Two-electron density-matrix bounds for quartet TiF, (11e, 10o)

The bond length is set to 1.77 Å. H is the Coulomb Hamiltonian of 11 electrons in the 10 natural orbitals of a ⁴A₂ CASSCF/cc-pVDZ solution, with 10 inner orbitals (6 a₁, 2 b₁, 2 b₂) kept full. This finite model is defined by its integrals in double precision, and its lower bounds say nothing about the continuum.

Orbitals (C2v labels; main atomic weights; outer means beyond the valence shells):
1 (a₁): F 2sσ
2 (a₁): σ on F; F 2p 87%
3 (b₁), 4 (b₂): F 2pπ
5 (a₁): Ti 4sσ
6 (a₁), 7 (a₂): Ti 3dδ
8 (b₁), 9 (b₂): outer F pπ
10 (a₁): partly outer F pσ

The determinant Φ with occupations |2222111000⟩ and unpaired spins up lies at −947.9172 hartree. E is H's lowest quartet eigenvalue, in millihartree (mEh) from there, and −E will be called the correlation energy. How closely does each positivity condition bound E, and what does it forbid?

Energy bounds are rounded outwards (lower ones down, upper ones up). The gaps and percentages that follow come from the printed numbers, and are rounded down where marked ≥.

⟨H⟩ is linear in the one- and two-electron density matrices (the moments), so its minimum under conditions that every state obeys is a lower bound, here certified in interval arithmetic. The minimizing moments are called the optimum. With annihilators a, occupations n = a†a and their total N, ⟨B†B⟩ ≥ 0 for any linear combination B of monomials aa (D), a†a† (Q) or a†a (G). For aaa (T1) or a†aa (T2), the three-electron terms cancel in ⟨B†B + BB†⟩ ≥ 0. T2′ is ⟨B†B + CC†⟩ ≥ 0, where C is of type a†aa and B adds single annihilators to it. The moments are averaged over the quartet (Ψ's below, too), and obey the sum rules ⟨S²⟩ = 15/4 and ⟨X(N − 11)⟩ = 0 for X = 1 or a†a. So the 11 electrons form 16 singlet and 39 triplet pairs, and the 9 holes 21/2 and 51/2. The 755 distinct moments fill blocks of these sizes.
operators | A₁ | A₂ | B₁ | B₂
D, Q, spin 0 | 22 | 9 | 12 | 12
D, Q, spin 1 | 12 | 9 | 12 | 12
G, spin 0 | 34 | 18 | 24 | 24
G, spin 1 | 34 | 18 | 24 | 24
T1, spin 1/2 | 93 | 73 | 82 | 82
T1, spin 3/2 | 24 | 32 | 32 | 32
T2, spin 1/2 | 284 | 220 | 248 | 248
T2, spin 3/2 | 117 | 105 | 114 | 114

H couples Φ by V = 278 mEh to a function with occupations |2211111110⟩ that lies Δ = 2658 above it, so those two alone reach about Δ/2 − √(V² + Δ²/4) = −29. Full CI (5,008 ⁴A₂ functions) gives a state Ψ with the leading weights |2222111000⟩ 0.970, |2211111110⟩ 0.0063, |2112111101⟩ 0.0057, |2121111011⟩ 0.0057, |2202111200⟩ 0.0037, |2220111020⟩ 0.0037 and occupations 1.999, 1.981, 1.979, 1.979, 1.000, 1.000, 1.000, 0.021, 0.021, 0.019. Ψ proves E ≤ −101.788 and is numerically exact, so a lower bound's gap to that is its own slack. Among cheaper upper bounds, CISD (250 functions) gives −97.8, CISDT (1,268 functions) gives −98.5 and CISDTQ (3,113 functions) gives −101.693, with excitations counted by orbital occupations.

In the ladder, Pauli caps each spin orbital at one electron. An eigenvalue is the least value of a condition's mean square over B with coefficients of norm 1, and the last column has those below −10⁻⁵ of the next two conditions, at each optimum.
conditions | E ≥ | gap | gap over −E | seconds | eigenvalues
D | −11635 | 11533.212 | 11331% | 0.3 | Q −3.0, G −10
D+Pauli | −9521 | 9419.212 | 9254% | 0.5 | Q −1.0, G −8.2
DQ | −1734 | 1632.212 | 1604% | 0.5 | G −3.4, T1 −0.50
DG | −119.69 | 17.902 | 18% | 0.8 | Q −0.067, T1 −0.067
DQG | −107.33 | 5.542 | 5.4% | 1.0 | T1 −0.0053, T2 −0.0075
DQG+T1 | −104.34 | 2.552 | 2.5% | 2.4 | T2 −0.00074, T2′ −0.0010
DQG+T2 | −102.618 | 0.830 | 0.82% | 13 | T1 −0.00006, T2′ −0.00033
DQG+T1+T2 | −102.604 | 0.816 | 0.80% | 15 | T2′ −0.00032
DQG+T1+T2′ | −102.059 | 0.271 | 0.27% | 18 | –

D alone lets orbital 1 [F 2sσ] hold 5.97 electrons, and Pauli closes 18% of the D gap.

The D+Pauli optimum violates Q, for example on orbitals 6, 7 [Ti 3dδ]. For B = a†₆↑a†₇↓, B†B = (1−n₆↑)(1−n₇↓) = 1 − n₆↑ − n₇↓ + n₆↑n₇↓ has the mean 0.167 in Ψ, but −1.000 in that optimum. In all, Q closes 83% of the D+Pauli gap. Imposing this inequality alone gives E ≥ −8978, or 7.0% of the gain from Q. All of Q on these 2 orbitals gives E ≥ −8978, or 7.0% of that gain.

The DQ optimum violates G, for example on orbitals 2 [σ on F] and 5 [Ti 4sσ]. For B = a†₂↑a₅↑, B†B = (1−n₂↑)n₅↑ = n₅↑ − n₂↑n₅↑ has the mean 0.005 in Ψ, but −1.215 in that optimum. In all, G closes 99.7% of the DQ gap. Imposing this inequality alone gains next to nothing. All of G on these 2 orbitals gives E ≥ −1695, or 2.4% of the gain from G.

The DG optimum violates Q, for example on orbital 5 [Ti 4sσ]. For B = a†₅↑a†₅↓, B†B = (1−n₅↑)(1−n₅↓) = 1 − n₅↑ − n₅↓ + n₅↑n₅↓ has the rounded mean 0.000 in Ψ, but −0.034 in that optimum. In all, Q closes 69% of the DG gap. Imposing this inequality alone gives E ≥ −117.83, or 15% of the gain from Q.

The DQG optimum violates T1, for example on orbitals 5 [Ti 4sσ] and 8 [outer F pπ]. For B = a₈↑a₅↓a₅↑ (braces are anticommutators), {B†, B} = n₅↑n₅↓n₈↑ + (1−n₅↑)(1−n₅↓)(1−n₈↑) = 1 − n₅↑ − n₅↓ − n₈↑ + n₅↑n₅↓ + n₅↑n₈↑ + n₅↓n₈↑ has the mean 0.0001 in Ψ, but −0.0017 in that optimum. In all, T1 closes 54% of the DQG gap. Imposing this inequality alone gains next to nothing. All of T1 on these 2 orbitals gains next to nothing.

The DQG optimum violates T2, for example on orbitals 2 [σ on F] and 6 [Ti 3dδ]. For B = a†₂↓a₆↓a₆↑, {B†, B} = (1−n₂↓)n₆↑n₆↓ + n₂↓(1−n₆↑)(1−n₆↓) = n₂↓ − n₂↓n₆↑ − n₂↓n₆↓ + n₆↑n₆↓ has the rounded mean 0.0000 in Ψ, but −0.0016 in that optimum. In all, T2 closes 85% of the DQG gap. Imposing this inequality alone gains next to nothing. All of T2 on these 2 orbitals gains next to nothing.

The DQG+T1 optimum violates T2, for example on orbitals 1 [F 2sσ] and 6 [Ti 3dδ]. For B = a†₁↓a₆↓a₁↑, {B†, B} = n₁↑(1−n₁↓)n₆↓ + (1−n₁↑)n₁↓(1−n₆↓) = n₁↓ − n₁↑n₁↓ + n₁↑n₆↓ − n₁↓n₆↓ has the mean 0.00005 in Ψ, but −0.00008 in that optimum. In all, T2 closes 68% of the DQG+T1 gap. Imposing this inequality alone gains next to nothing. All of T2 on these 2 orbitals gains next to nothing.

T2′ closes 67% of the DQG+T1+T2 gap. Its eigenvalue −0.00032 at that optimum belongs to B = 0.93 a₁₀↑ − 0.10 a₅↑ − 0.10 n₂↑a₁₀↑ + …

The optima's moments, here and above, are uncertified. In this selection, n with no arrow counts both spins, and S is an orbital's spin.
rounded mean of | Ψ | DQG+T1+T2′ | DQG+T1 | DQG | DQ
n₁ | 1.999 | 1.999 | 1.999 | 1.999 | 1.979
n₂ | 1.981 | 1.981 | 1.980 | 1.978 | 1.034
n₃, n₄ | 1.979 | 1.979 | 1.978 | 1.976 | 1.020
n₅ | 1.000 | 1.000 | 1.001 | 1.003 | 1.000
n₆, n₇ | 1.000 | 1.000 | 1.000 | 1.001 | 1.000
n₈, n₉ | 0.021 | 0.021 | 0.022 | 0.022 | 0.981
n₁₀ | 0.019 | 0.020 | 0.020 | 0.021 | 0.983
a†₈↑a†₈↓a₃↓a₃↑ | −0.061 | −0.062 | −0.063 | −0.065 | −0.006
a†₁₀↑a†₁₀↓a₂↓a₂↑ | −0.058 | −0.058 | −0.060 | −0.060 | −0.006
a†₈↑a†₈↓a₁↓a₁↑ | −0.009 | −0.009 | −0.013 | −0.016 | −0.001
S₆·S₇ | 0.250 | 0.250 | 0.250 | 0.249 | 0.000
S₅·S₆ | 0.250 | 0.250 | 0.250 | 0.249 | 0.000

So −102.059 ≤ E ≤ −101.788. CISD provably holds at least 97.8/107.33 ≥ 91.1% of the correlation energy by DQG, and 97.8/102.059 ≥ 95.8% by DQG+T1+T2′.